A ladder of bounds on the lowest ¹Σ⁺, ³Σ⁺ and ³Π levels of BeLiHe⁷⁺ (line with spacings R and 2R, R = 0.8 bohr)

Two electrons move in the continuum around fixed nuclei: Li, He and Be lie on a line in that order, with spacings R and 2R, where R = 0.8. In atomic units Ĥ = h₁ + h₂ + 1/r₁₂, with h = −∇²/2 − 3/r_Li − 2/r_He − 4/r_Be. Energies omit the nuclear repulsion, 6/0.8 + 8/1.6 + 12/2.4 = 17.5. The point group is C∞v, of whose rotations about the z axis only multiples of 45° are used to sort the states. In each of the sectors ¹Σ⁺ (totally symmetric), ³Σ⁺ and ³Π (transforming like x), the levels are E₀ ≤ E₁ ≤ …, with each multiplet counted once. Enclose E₀.

Bounds are rounded outwards (lower ones and ρ down, upper ones up). Percentage gaps come from the printed numbers.

The simplest bound unites the centres. With the hydrogen-like g_A = −∇²/2 − 9/r_A, h = (1/3)g_Li + (2/9)g_He + (4/9)g_Be, so dropping the repulsion and filling each g's shells gives at least −81 for singlets (1s²) and −50.625 for triplets (1s 2s). The states of h below −2.55 are counted by the eigenvalues above 1 of its Birman–Schwinger kernel. Expanding that in 1518 Sturmians, with a bound on the rest, shows that eigenvalue number 18 is at most 0.967, so there are only 17: 7×σ + 4×π + δ. Gaussian orbitals |i⟩ approximate those, and 5×σ + 3×π more allow for correlation. Bounds on their residuals prove h ≥ Σ eᵢ|i⟩⟨i| − 2.55(1 − P), where P projects on all 28. These are the main ones used below, with their radius about the centre of charge, their mean inverse distance from each kind of centre (which shows where they sit) and their e:

orbital | √⟨r²⟩ | ⟨1/r_Li⟩ | ⟨1/r_He⟩ | ⟨1/r_Be⟩ | e
1σ | 1.21 | 0.42 | 0.64 | 3.97 | −10.522
2σ | 1.14 | 2.63 | 1.76 | 0.49 | −9.081
3σ | 1.02 | 1.58 | 1.80 | 0.72 | −6.451
1π | 1.34 | 0.75 | 0.93 | 0.72 | −4.757
4σ | 1.4 | 0.81 | 1.18 | 0.94 | −4.302
2π | 1.6 | 0.71 | 0.73 | 0.85 | −4.077
3π | 2.0 | 0.65 | 0.65 | 0.60 | −2.864

¹Σ⁺ has 12·13/2 (σ⊗σ) + 7·8/2 (π⊗π) + 1·2/2 (δ⊗δ) = 107 configurations. ³Σ⁺ has 12·11/2 (σ⊗σ) + 7·6/2 (π⊗π) = 87 configurations. ³Π has 12·7 (σ⊗π) + 7·1 (π⊗δ) = 91 configurations. Without repulsion a configuration has its bare energy, the sum of its e. A state with an electron outside P is only known to lie above −10.522 − 2.55 = −13.072, a ceiling on every bound from these orbitals. Bazley's projection restores part of the repulsion: by Cauchy–Schwarz, 1/r₁₂ is at least the operator that is (Q r₁₂ Q)⁻¹ on a set Q of configurations and 0 elsewhere, so that replacement lowers every level.

Alone in Q, a configuration is lifted by 1/⟨r₁₂⟩, which is less than its true ⟨1/r₁₂⟩, while the others stay at their bare energies. The lowest few are:

sector | configuration | bare | ⟨r₁₂⟩ | bare + 1/⟨r₁₂⟩ | ⟨1/r₁₂⟩
¹Σ⁺ | (1σ)² | −10.522 − 10.522 = −21.044 | 0.5551 | −19.24 | 2.48
¹Σ⁺ | 1σ 2σ | −10.522 − 9.081 = −19.603 | 2.170 | −19.14 | 0.499
¹Σ⁺ | (2σ)² | −9.081 − 9.081 = −18.162 | 0.7683 | −16.86 | 1.75
¹Σ⁺ | 1σ 3σ | −10.522 − 6.451 = −16.973 | 1.746 | −16.40 | 0.735
³Σ⁺ | 1σ 2σ | −10.522 − 9.081 = −19.603 | 2.179 | −19.14 | 0.485
³Σ⁺ | 1σ 3σ | −10.522 − 6.451 = −16.973 | 1.774 | −16.41 | 0.662
³Σ⁺ | 2σ 3σ | −9.081 − 6.451 = −15.532 | 1.239 | −14.72 | 0.944
³Σ⁺ | 1σ 4σ | −10.522 − 4.302 = −14.824 | 1.686 | −14.23 | 0.771
³Π | 1σ 1π | −10.522 − 4.757 = −15.279 | 1.750 | −14.71 | 0.684
³Π | 1σ 2π | −10.522 − 4.077 = −14.599 | 1.721 | −14.02 | 0.772
³Π | 2σ 1π | −9.081 − 4.757 = −13.838 | 1.619 | −13.22 | 0.740
³Π | 1σ 3π | −10.522 − 2.864 = −13.386 | 2.219 | −12.94 | 0.582

With Q made of all configurations of the lowest orbitals (21 s in all), each sector's first two levels are bounded as follows:

orbitals | size of Q in ¹Σ⁺ | E₀ ≥ | E₁ ≥ | size of Q in ³Σ⁺ | E₀ ≥ | E₁ ≥ | size of Q in ³Π | E₀ ≥ | E₁ ≥
1 | 1 | −19.603 | −19.243 | 0 | −19.603 | −16.973 | 0 | −15.279 | −14.599
2 | 3 | −19.268 | −19.104 | 1 | −19.145 | −16.973 | 0 | −15.279 | −14.599
3 | 6 | −19.265 | −19.077 | 3 | −19.131 | −16.387 | 0 | −15.279 | −14.599
5 | 7 | −19.264 | −19.077 | 3 | −19.131 | −16.387 | 3 | −14.708 | −14.599
8 | 13 | −19.243 | −19.070 | 7 | −19.129 | −16.369 | 8 | −14.699 | −13.921
12 | 25 | −19.220 | −19.053 | 16 | −19.127 | −16.356 | 14 | −14.696 | −13.917
17 | 39 | −19.217 | −19.048 | 27 | −19.127 | −16.350 | 32 | −14.687 | −13.894
22 | 71 | −19.179 | −18.991 | 55 | −19.124 | −16.341 | 55 | −14.683 | −13.871
28 | 107 | −19.160 | −18.905 | 87 | −19.124 | −16.334 | 91 | −14.675 | −13.848

For a normalized ψ of K symmetrized correlated Gaussians, λ = ⟨Ĥ⟩ is an upper bound and r = (Ĥ − λ)ψ is the residual. If λ < ρ ≤ E₁, then (Ĥ − E₀)(Ĥ − ρ) ≥ 0, which gives Temple's E₀ ≥ λ − ‖r‖²/(ρ − λ). Even with half its kinetic energy, h is certified to stay above −23. So with T the electrons' kinetic energy and any s > 0, Ĥ + c ≥ (T + s)/2 for c = 46 + s/2. Dividing the product by Ĥ + c discounts the residual's short wavelengths, and gives the weighted bound E₀ ≥ λ − μ(ρ + c)/(ρ − λ) for a certified μ ≥ 2⟨r|(T + s)⁻¹|r⟩. Both norms are rounded up far enough to cover the rounding of λ.

¹Σ⁺ has ρ = −18.905, s = 10 and c = 51:

K | λ | ‖r‖² | μ | Temple's bound | weighted bound | seconds
4 | −18.771 | 74.2 | 0.505 | no bound | no bound | 0.1
8 | −19.023 | 52.4 | 0.180 | −463.1 | −67.982 | 0.3
16 | −19.104 | 33.6 | 0.0438 | −188.0 | −26.169 | 0.9
32 | −19.132 | 21.1 | 0.0116 | −112.1 | −20.773 | 1.8
64 | −19.137 | 8.10 | 0.00139 | −54.1 | −19.330 | 4.1
128 | −19.1379 | 3.44 | 0.000106 | −34.0 | −19.1526 | 12
256 | −19.13800 | 1.15 | 1.03×10⁻⁵ | −24.08 | −19.13942 | 37

In the last row ρ − λ = 0.23300, so the weighted bound subtracts 1.03×10⁻⁵·32.095/0.23300 ≤ 0.00142.

³Σ⁺ has ρ = −16.334, s = 10 and c = 51:

K | λ | ‖r‖² | μ | Temple's bound | weighted bound | seconds
4 | −18.770 | 74.2 | 0.503 | −49.3 | −25.929 | 0.2
8 | −19.021 | 52.2 | 0.178 | −38.5 | −21.318 | 0.4
16 | −19.099 | 29.6 | 0.0375 | −29.9 | −19.570 | 0.7
32 | −19.1148 | 15.5 | 0.00530 | −24.69 | −19.1809 | 1.4
64 | −19.11692 | 5.34 | 0.000482 | −21.04 | −19.12293 | 3.6
128 | −19.117108 | 2.23 | 4.13×10⁻⁵ | −19.919 | −19.117623 | 11
256 | −19.1171216 | 0.919 | 6.30×10⁻⁶ | −19.448 | −19.1172001 | 36

In the last row ρ − λ = 2.7831216, so the weighted bound subtracts 6.30×10⁻⁶·34.666/2.7831216 ≤ 0.0000785.

³Π has ρ = −13.848, s = 10 and c = 51 (its Gaussians also reach ³Φ, which Bazley's bound puts above −13.072):

K | λ | ‖r‖² | μ | Temple's bound | weighted bound | seconds
4 | −14.506 | 52.4 | 0.192 | −94.2 | −25.347 | 0.2
8 | −14.608 | 32.6 | 0.0765 | −57.6 | −18.348 | 0.5
16 | −14.652 | 20.3 | 0.0246 | −40.0 | −15.789 | 1.1
32 | −14.664 | 9.02 | 0.00374 | −25.8 | −14.835 | 2.4
64 | −14.6657 | 4.60 | 0.000679 | −20.30 | −14.6966 | 5.7
128 | −14.66602 | 1.86 | 0.000123 | −16.94 | −14.67161 | 17
256 | −14.66606 | 1.52 | 3.32×10⁻⁵ | −16.53 | −14.66757 | 62

In the last row ρ − λ = 0.81806, so the weighted bound subtracts 3.32×10⁻⁵·37.152/0.81806 ≤ 0.00151.

Here are the lower bounds together. In brackets is each one's gap to the best upper bound, relative to the ionization energy (the ion's ground energy, from a separate trial function, less this level's upper bound: −10.519 + 19.138 = 8.619 for ¹Σ⁺, −10.519 + 19.117 = 8.598 for ³Σ⁺, −10.519 + 14.666 = 4.147 for ³Π).

method | ¹Σ⁺ | ³Σ⁺ | ³Π
united centres | −81 (718%) | −50.625 (366%) | −50.625 (867%)
bare | −21.044 (22%) | −19.603 (5.7%) | −15.279 (15%)
Bazley, one configuration | −19.603 (5.4%) | −19.145 (0.32%) | −14.708 (1.0%)
Bazley, 28 orbitals | −19.160 (0.26%) | −19.124 (0.080%) | −14.675 (0.22%)
Temple | −24.08 (57%) | −19.448 (3.8%) | −16.53 (45%)
weighted | −19.13942 (0.016%) | −19.1172001 (0.00091%) | −14.66757 (0.036%)
E₀ ∈ | [−19.13942, −19.13800] | [−19.1172001, −19.1171216] | [−14.66757, −14.66606]

³Σ⁺ − ¹Σ⁺ is in [0.0207999, 0.0222984], and the first row whose bound on ³Σ⁺ proves that order is "Bazley, 28 orbitals". ³Π − ¹Σ⁺ is in [4.47043, 4.47336], and the first row whose bound on ³Π proves that order is "bare". Adding 17.5 for the centres puts ¹Σ⁺ above −1.640, at least 11.957 above separated ground-state Be²⁺ + Li³⁺ + He²⁺ (at most −(4 − 5/16)² ≤ −13.597, by a screened 1s² trial function). Adding 17.5 for the centres puts ³Σ⁺ above −1.618, at least 10.882 above separated ground-state Be³⁺ + Li²⁺ + He²⁺ (−8 − 9/2 = −12.5). The lowest triplet is ³Σ⁺, as the same methods give ³Π ≥ −14.66757, ³Δ ≥ −13.102 and at least −13.072 in every other sector. The last trial functions have these means, which are not bounds (Σ runs over the electrons, and equivalent centres are averaged):

state | kinetic energy | r₁₂ | 1/r₁₂ | Σ1/r_Li | Σ1/r_He | Σ1/r_Be
¹Σ⁺ | 12.188 | 2.13 | 0.549 | 2.986 | 2.328 | 4.565
³Σ⁺ | 12.314 | 2.21 | 0.476 | 3.120 | 2.354 | 4.460
³Π | 10.096 | 2.05 | 0.553 | 1.314 | 1.619 | 4.534